Bound states of a waveguide link with two leads

· · · · A · · ·
· · B · C D E ·
· F G · H I J →
· · K L M N · ·
· O P Q · · · ·
R S T · · · · ·
· · ↓ · · · · ·

A to T are unit squares. Each arrow continues its row or column to infinity. With hard walls, bound the eigenvalues λₙ of −∇² below the continuum.

Bounds are rounded outwards (lower ones down, upper ones up). Gaps and binding energies come from the printed numbers.

The leads are 1 wide, so the continuum's edge is π² = 9.869604. Cutting off the leads and separating these pieces, with Neumann conditions on all sides that aren't entirely wall, can only lower any level that lies below the edge:

piece | size | hard on | levels/π²
A, B | 1×1 | left, right, top | too high: 1 + (1/2)² = 5/4
CH | 1×2 | left | (1/2)² + 0 = 1/4; (1/2)² + (1/2)² = 1/2; too high: (1/2)² + 1 = 5/4
DIN | 1×3 | bottom, top | 0 + (1/3)² = 1/9; 0 + (2/3)² = 4/9; too high: 0 + 1 = 1
EJ, LQ, OS | 1×2 | bottom, top | 0 + (1/2)² = 1/4; too high: 0 + 1 = 1
F, R | 1×1 | left, bottom, top | too high: (1/2)² + 1 = 5/4
GKPT | 1×4 | no side | 0 + 0 = 0; 0 + (1/4)² = 1/16; 0 + (1/2)² = 1/4; 0 + (3/4)² = 9/16; too high: 0 + 1 = 1
M | 1×1 | bottom | 0 + (1/2)² = 1/4; too high: 1 + (1/2)² = 5/4

With twelve values below 1, at most twelve levels lie there. Hard walls around CDHIMN (2×3, with 13/36 and 25/36) and KLPQ (2×2, with 1/2) prove at least three.

Cut each lead off. A hard wall at the cut raises the levels. A Robin wall with the coefficient κ = √(t − ε), where t is that lead's threshold, can only lower any level that lies below the energy ε. With ε at the edge, finite elements (Lehmann–Goerisch from below, Ritz from above) bracket the count:

lead kept, in widths | Robin levels ≥ | hard levels ≤ | count | time
0 | 2.586, 3.366, 4.852, 5.159, 6.389, 7.991, 8.756, 9.370, 9.641, 10.26 | 2.653, 3.516, 5.142, 5.500, 6.717, 8.003, 8.949, 10.02 | 7 to 9 | 0.9 s
1/2 | 2.622, 3.449, 4.997, 5.340, 6.522, 7.996, 8.858, 9.557, 9.732, 10.23 | 2.627, 3.460, 5.025, 5.375, 6.571, 8.000, 8.908, 9.948 | 7 to 9 | 1.0 s
3/2 | 2.624, 3.454, 5.011, 5.357, 6.545, 7.997, 8.880, 9.649, 9.763, 10.16 | 2.625, 3.455, 5.012, 5.358, 6.547, 7.999, 8.889, 9.846, 9.919 | 8 to 9 | 1.1 s

Putting ε at each level gives the lower bounds below, and trial tails that decay at the rate κ give the upper ones. Binding is the edge minus the upper bound.

n | κ | lower | upper | binding/edge | gap/binding
1 | 2.691 | 2.62474 | 2.62477 | 73.4% | 0.00041%
2 | 2.532 | 3.45417 | 3.45422 | 65.0% | 0.00078%
3 | 2.203 | 5.01121 | 5.01142 | 49.2% | 0.0043%
4 | 2.123 | 5.35763 | 5.35767 | 45.7% | 0.00089%
5 | 1.822 | 6.54622 | 6.54630 | 33.7% | 0.0024%
6 | 1.367 | 7.99808 | 7.99853 | 19.0% | 0.024%
7 | 0.9922 | 8.88441 | 8.88479 | 9.98% | 0.039%
8 | 0.3902 | 9.71705 | 9.71727 | 1.54% | 0.14%
9 | 0.2615 | 9.801072 | 9.801144 | 0.69% | 0.11%

So exactly nine levels lie below the edge, and the hard walls miss one. The maps give the trial probabilities in percent (uncertified), with the sign of ψ, or ± where both signs matter.

n = 1, with under 1% in the leads:
 ·  ·  ·  · <1  ·  ·
 ·  · <1  ·  8 17  5
 · <1 <1  · 17 35  7
 ·  · <1 <1  5  6  ·
 · <1 <1 <1  ·  ·  ·
<1 <1 <1  ·  ·  ·  ·

n = 2, with under 1% in the leads:
  ·   ·   ·   ·  <1   ·   ·
  ·   ·  <1   ·  <1  <1  <1
  ·  <1  +1   ·  <1  <1  <1
  ·   · +12 +10  <1  <1   ·
  · +10 +36 +10   ·   ·   ·
 <1  +9 +12   ·   ·   ·   ·

n = 3, with 1% in the leads:
  ·   ·   ·   ·  <1   ·   ·
  ·   ·  <1   ·  <1  −3  −3
  ·  <1  +1   ·  +3  ±2  −3
  ·   · +10 +16  +7  +2   ·
  ·  −9  ±7  +7   ·   ·   ·
 <1 −14 −12   ·   ·   ·   ·

n = 4, with 1% in the leads:
  ·   ·   ·   ·  <1   ·   ·
  ·   ·  <1   ·  <1 −10 −12
  ·  <1  −1   · +12  ±8 −13
  ·   ·  −5  −3 +13  +8   ·
  ·  +2  ±2  −3   ·   ·   ·
 <1  +4  +3   ·   ·   ·   ·

n = 5, with 1% in the leads:
  ·   ·   ·   ·  +2   ·   ·
  ·   ·  <1   · +32 +13  −5
  ·  <1  <1   ·  ±9  ±9 −14
  ·   ·  <1  <1  −7  −8   ·
  ·  <1  <1  <1   ·   ·   ·
 <1  <1  <1   ·   ·   ·   ·

n = 6, with under 1% in the leads:
  ·   ·   ·   ·  <1   ·   ·
  ·   ·  +7   ·  <1  <1  <1
  · +12 +58   ·  <1  <1  <1
  ·   · +12  ±2  <1  <1   ·
  ·  <1  −3  −4   ·   ·   ·
 <1  +2  <1   ·   ·   ·   ·

n = 7, with 2% in the leads:
  ·   ·   ·   ·  <1   ·   ·
  ·   ·  <1   ·  +2  +2  +3
  ·  <1  <1   ·  ±1  −9  ±1
  ·   ·  ±2 +22 +13  −2   ·
  ·  ±2 −19  ±2   ·   ·   ·
 +2 +13  ±3   ·   ·   ·   ·

n = 8, with 43% in the leads:
  ·   ·   ·   ·  <1   ·   ·
  ·   ·  <1   ·  <1  <1  <1
  ·  <1  <1   ·  <1  <1  <1
  ·   ·  −1  <1  <1  <1   ·
  · −12  ±2  +1   ·   ·   ·
 −3 −10 +28   ·   ·   ·   ·

n = 9, with 36% in the leads:
  ·   ·   ·   ·  +1   ·   ·
  ·   ·  <1   ·  +6  −2  +2
  ·  <1  +1   ·  +4 −10 +12
  ·   ·  −1  −3  +5  ±1   ·
  ·  ±1  +5  ±1   ·   ·   ·
 −2  −6  ±1   ·   ·   ·   ·